The second electron miniband of a nonpolar ZnO/MgZnO superlattice with three layers in 5.8 nm

At zero in-plane momentum, an electron's envelope u(z) has H = −(d/dz) p (d/dz) + V, with p = (38.1/m) meV nm² for a relative mass m. These model layers repeat without end:

layer | material | d (nm) | V (meV) | m
1 | Mg0.3Zn0.7O | 0.8 | 420 | 0.3
2 | ZnO | 3.5 | 0 | 0.24
3 | Mg0.1Zn0.9O | 1.5 | 140 | 0.26

Enclose miniband 2 for all Bloch vectors, in meV.

All bounds are rounded outwards (lower ones down, upper ones up). Widths, gaps and percentages come from the printed bounds.

A free (Neumann) cut lets u jump, so it can only lower the levels. A hard (Dirichlet) one forces u = 0, and can only raise them. Neither leaves any dependence on the Bloch vector. Cutting all three interfaces leaves boxes with levels V + p(jπ/d)², from j = 0 if free and j = 1 if hard. Here p ≈ 127.0, 158.8, 146.54 and pπ²/d² ≈ 1958, 127.9, 642.8. Rounded outwards, the free levels start 0, 127, 140 and the hard ones 128, 512, 783.

Each level is certified by a count. A layer's solution with end values u and w gives ⟨H − E⟩ = a(u² + w²) − 2buw, where q = √(|E − V|/p), a = pq cot qd and b = pq/sin qd (hyperbolic if E < V). Adding these forms gives an exact Schur complement, a cyclic matrix in which neighbouring interfaces couple by −b (the last by +b if u is antiperiodic). So the levels below E number Σ ⌊qd/π⌋, over layers with E > V, plus that matrix's negative pivots (Wittrick–Williams).

By Floquet theory the bottom of miniband 2 is the second antiperiodic level. At E = 177.2, with p and q unrounded in the later columns:

layer | E − V | q | qd | a | b
1 | −242.8 | 1.3827 | 1.106 | 218.76 | 130.47
2 | 177.2 | 1.0565 | 3.698 | 269.79 | −317.67
3 | 37.2 | 0.5038 | 0.756 | 78.34 | 107.65

From the interface before layer 1, the diagonal is 297.10, 488.55, 348.13 and the corner entry 107.65. These rounded entries have pivots 297, 431, 0.30, of the same signs as the exact ones, so the count is 1 + 0 = 1 and the bottom is above 177.2.

The top of miniband 2 is the second periodic level. At E = 228.4:

layer | E − V | q | qd | a | b
1 | −191.6 | 1.2283 | 0.983 | 206.830 | 135.814
2 | 228.4 | 1.1995 | 4.198 | 107.570 | −218.700
3 | 88.4 | 0.7767 | 1.165 | 48.894 | 123.874

From the interface before layer 1, the diagonal is 255.724, 314.400, 156.464 and the corner entry −123.874. These rounded entries have pivots 256, 242, −0.053, of the same signs as the exact ones, so the count is 1 + 1 = 2 and the top is below 228.4.

Bisecting on the same count gives the levels for each choice of cut:

cut at | bottom ≥ | top ≤ | excess over the last row's width | time
every interface | 127 | 512 | 653% | –
middle of layer 1 only | 176.2 | 232.3 | 9.8% | 51 ms on average
middle of layer 2 only | 65 | 255 | 272% | –
middle of layer 3 only | 173.3 | 257.3 | 64% | –
no cut | 177.28 | 228.39 | – | 44 ms

With no cut, the bottom is also at most 177.29 and the top at least 228.38, so the width lies in [51.09, 51.11]. Miniband 1 ends in [59.37, 59.38], so the gap below lies in [117.90, 117.92]. Miniband 3 starts in [328.30, 328.31], so the gap above lies in [99.91, 99.93].